Anharmonic zero-point energy of BeCl₂

In dimensionless normal coordinates q ∈ ℝ⁴, without rotational and Coriolis terms, model BeCl₂ by H = Σωᵢ(pᵢ² + qᵢ²)/2 + V₃ + V₄ + 0.05Σqᵢ⁶, with pᵢ = −i∂ᵢ. In cm⁻¹, ω₁ = 1122 (Be–Cl stretch), ω₂ = 393 (Be–Cl stretch), ω₃ = 241 (bend) and ω₄ = 241 (bend), and

V₃ = −91q₁²q₂ − 9.9q₂³ + 46(q₂q₃² + q₂q₄²),
V₄ = 3.3q₁⁴ + 6.5q₁²q₂² − 15(q₁²q₃² + q₁²q₄²) + 0.35q₂⁴ − 4.7(q₂²q₃² + q₂²q₄²) + 3.1(q₃⁴ + q₄⁴) + 6.2q₃²q₄².

These are the leading terms, rounded, of a fit to B3LYP/def2-TZVPP gradients, and the sextic wall is added by hand. Bound the lowest eigenvalue E. All claims are about this model, not about experiment.

Bounds, including any figure marked "at least", are rounded outwards (lower ones down, upper ones up), and the threshold for t is rounded up. Widths and percentages come from the printed numbers.

The wall is needed. Without it, the potential along q = t(0, −1, 1, 0) is 317t² − 36.1t³ − 1.25t⁴, negative beyond t = 7.06, so a wave packet moved out there has arbitrarily low energy.

The harmonic ground state has energy 998.5, plus ¾(3.3 + 0.35 + 6.2) + ¼(6.5 − 30 − 9.4 + 6.2) = 0.7125 from V₄ and 0.375 from the wall. So E ≤ 999.5875. At second order, V₃'s mean slopes lower this by 14.35²/786 = 0.2620, and its three-quantum states by 2.0566 (0.7851 from q₁²q₂). The result, 997.2689, is no bound.

For polynomials Wᵢ(q), ‖(∂ᵢ + Wᵢ)ψ‖² ≥ 0 says that pᵢ² ≥ ∂ᵢWᵢ − Wᵢ². So E ≥ L if the potential plus Σωᵢ(∂ᵢWᵢ − Wᵢ²)/2 − L is a sum of squares. A semidefinite program finds W and Gram matrices of sizes 10, 6, 6, 2, 6, 2, 2 and 1, which are then made exact and checked. The slack is the distance from L to the best upper bound, 997.215, relative to the 2.37 by which the harmonic state lies above that.

terms in Wᵢ | coefficients | L | slack | time
linear | 5 | 570.4 | 18000% | 200 ms
linear, and qᵢ², qᵢ³ | 10 | 909.4 | 3710% | 100 ms
any quadratic (without qᵢ³) | 12 | 728.1 | 11400% | 200 ms
cubic in qᵢ and one other mode | 28 | 996.83 | 16% | 100 ms
any cubic | 28 | 996.83 | 16% | 100 ms

Ritz's method gives E ≤ 999.30 with up to 2 quanta (15 states), 997.227 with up to 4 quanta (70 states), 997.216 with up to 6 quanta (210 states) and 997.215 with up to 14 quanta (3060 states).

The last certificate's largest terms are

W₁ ≈ 0.9984q₁ − 0.0679q₁q₂ − 0.0075q₁q₃² − 0.0075q₁q₄² + 0.0028q₁³
W₂ ≈ 0.9988q₂ − 0.0655 + 0.0597q₃² + 0.0597q₄² − 0.037q₁²
W₃ ≈ 1.0014q₃ + 0.0925q₂q₃ − 0.024q₁²q₃ + 0.0103q₃³ + 0.0096q₃q₄²
W₄ ≈ 1.0014q₄ + 0.0925q₂q₄ − 0.024q₁²q₄ + 0.0103q₄³ + 0.0096q₃²q₄

To first order, −91q₁²q₂ calls for 2·(−91)/2637 = −0.069 as the coefficient of q₁q₂ in W₁; the optimum has −0.068. The dual program is a relaxation: it minimizes the energy over moments of q that obey just these inequalities. The next table gives the fall in L when one Wᵢ alone is kept linear, and uncertified moments for linear W / cubic W / the best Ritz state.

mode | loss | ⟨q⟩ | ⟨q²⟩ | ⟨q⁴⟩
1 (1122) | 190 | 0 | 0.922 / 0.505 / 0.504 | 68.97 / 0.71 / 0.76
2 (393) | 36 | −0.002 / 0.037 / 0.037 | 0.792 / 0.510 / 0.510 | 22.75 / 0.76 / 0.78
3 (241) | 1.4 | 0 | 0.847 / 0.498 / 0.497 | 33.95 / 0.72 / 0.74
4 (241) | 1.4 | 0 | 0.847 / 0.498 / 0.497 | 33.95 / 0.72 / 0.74

Of the first row's slack, the second row (one-mode terms) removes 79%, and the fourth (those and pairs of modes) 99.910%. For this model of BeCl₂, 996.83 ≤ E ≤ 997.215, a width of 0.039% of E. The harmonic value 998.5 is too high by at least 1.2, and the second-order one is too high by at least 0.053. With the wall raised from 0.05, the same methods give [997.40, 997.97] (width 0.57) at 0.15 and [999.0, 1000.5] (width 1.5) at 0.5.

Gaps and ratios use the printed bounds unless stated. Intermediate decimals and uncertified values are each rounded from full precision. The final lower bound is the row 'any cubic', and needs its whole certificate, not just the terms printed.